Weighted Anderson clusters for the spin-(½, 3/2) Heisenberg chain with three-site exchange

Each cell n ∈ ℤ has spins aₙ and bₙ of lengths ½ and 3/2 (ħ = 1), and

H = Σₙ [aₙ·bₙ + bₙ·aₙ₊₁ + 0.25 {aₙ·bₙ, bₙ·aₙ₊₁}],

where braces are an anticommutator. Bound the ground-state energy per cell, e, by sharing each coupling among its copies in a finite cluster, equally and then optimally.

Gaps come from the printed, rounded bounds.

If the translates of K add up to H, then e is at least K's lowest level. All bounds are verified and rounded outwards. On the consecutive sites a₁, b₁, a₂, equal shares give

K = a₁·b₁ + b₁·a₂ + (1/4) {a₁·b₁, b₁·a₂}.

The sectors of K begin at −1.71875 for total spin ½ (1 multiplet), −1.34375 for 3/2 (2) and 1.78125 for 5/2 (1). So e ≥ −1.71875.

On the consecutive sites a₁, b₁, a₂, b₂ (written a₁…b₂), equal shares give

K = (1/2) (a₁·b₁ + a₂·b₂) + b₁·a₂ + (1/4) {a₁·b₁, b₁·a₂}.

For total spin 2, with a₁ + b₁ and a₁ + b₁ + a₂ of lengths (1, ½), (1, 3/2), (2, 3/2) or (2, 5/2), the matrix is [[−39/32, 1/2, 0, 0], [1/2, −33/64, 7√15/64, 0], [0, 7√15/64, −351/320, √21/10], [0, 0, √21/10, 173/160]]. The sectors of K begin at −1.34375 for total spin 0 (2 multiplets), −1.447 for 1 (4), −1.5983 for 2 (4), −1.591 for 3 (3) and 1.78125 for 4 (1). So e ≥ −1.599.

The lowest multiplet has ⟨a₁·b₁⟩ = −0.70 and ⟨a₂·b₂⟩ = −0.93. To first order, moving part of a positive coupling to a copy with a higher mean raises the level. Optimizing and rounding gives

K = 0.7 a₁·b₁ + 0.3 a₂·b₂ + b₁·a₂ + 0.25 {a₁·b₁, b₁·a₂}.

The sectors of K begin at −1.34375 for total spin 0, −1.446 for 1, −1.581 for 2, −1.374 for 3 and 1.78125 for 4. So e ≥ −1.581. This cluster's −1.580 in the table below uses the shares before rounding.

Matrix-product states of bond dimension χ give e ≤ −1.520 (χ = 2), −1.5313 (χ = 4) and −1.5322 (χ = 8 to 48). For 8 of the 13 clusters tried, picked by their results, the table has the lower bound with equal shares, that level's total spin, and the bound with optimized shares. A gap is the distance to −1.5322 as a fraction of |e| ≈ 1.5322.

cluster | spins | states | equal shares | total spin | gap | optimized | gap | time
a₁b₁a₂ | 3 | 16 | −1.71875 | ½ | 12% | −1.71875 | 12% | 0.01 s
a₁…b₂ | 4 | 64 | −1.599 | 2 | 4.4% | −1.580 | 3.1% | 0.01 s
b₁…b₃ | 5 | 256 | −1.742 | 7/2 | 14% | −1.555 | 1.5% | 0.07 s
a₁…b₃ | 6 | 512 | −1.574 | 3 | 2.7% | −1.549 | 1.1% | 0.09 s
b₁…b₄ | 7 | 2048 | −1.648 | 9/2 | 7.6% | −1.5421 | 0.65% | 0.5 s
a₁…b₄ | 8 | 4096 | −1.570 | 4 | 2.5% | −1.5405 | 0.54% | 1 s
a₁…a₅ | 9 | 8192 | −1.579 | 7/2 | 3.1% | −1.5394 | 0.47% | 2 s
b₁…b₅ | 9 | 16384 | −1.609 | 11/2 | 5.0% | −1.5379 | 0.37% | 8 s

So −1.5379 ≤ e ≤ −1.5322. The lower bound comes from the row b₁…b₅, by a separate certificate that is not printed. Optimized, b₁…b₃ already beats the −1.570 of eight spins with equal shares. On b₁…b₄ optimizing gains 0.1059. With the rest kept equal, reweighting aₙ·bₙ and bₙ·aₙ₊₁ alone recovers over 99.9% of the unrounded gain; {aₙ·bₙ, bₙ·aₙ₊₁} alone, under 0.1%.

On b₁…b₅, the rounded shares below, listed from left to right, prove e ≥ −1.5396. This cluster's −1.5379 in the table above uses the shares before rounding. At the optimum, some state of the lowest level gives all copies of a term one mean. The means are uncertified.

term | copies' means at equal shares | new shares | common mean at the optimum | trial state
aₙ·bₙ | −0.62, −0.85, −1.02, −1.19 | 0.2, 0.44, 0.31, 0.05 | −0.968 | −0.967
bₙ·aₙ₊₁ | −1.19, −1.02, −0.85, −0.62 | 0.05, 0.31, 0.44, 0.2 | −0.968 | −0.967
{aₙ·bₙ, bₙ·aₙ₊₁} | 0.90, 1.01, 0.90 | 0.07, 0.11, 0.07 | 1.591 | 1.608

Periodic rings have the uncertified energies per cell −1.5420 for 3 cells (below [−1.5379, −1.5322]), −1.5347 for 4 (inside) and −1.5330 for 5 (inside).

With coupling J on {aₙ·bₙ, bₙ·aₙ₊₁}, the cluster a₁…b₂ has these rounded best shares. The upper bounds use χ ≤ 16.

J | equal-share bound | shares of aₙ·bₙ | e ≥ | e ≤
0.125 | −1.810 | 0.25, 0.75 | −1.782 | −1.743
0.375 | −1.780 | 1, 0 | −97/64 | −1.366
0.5 | −1.970 | 1, 0 | −1.6875 | −1.406
0.75 | −2.356 | 1, 0 | −2.03125 | −1.687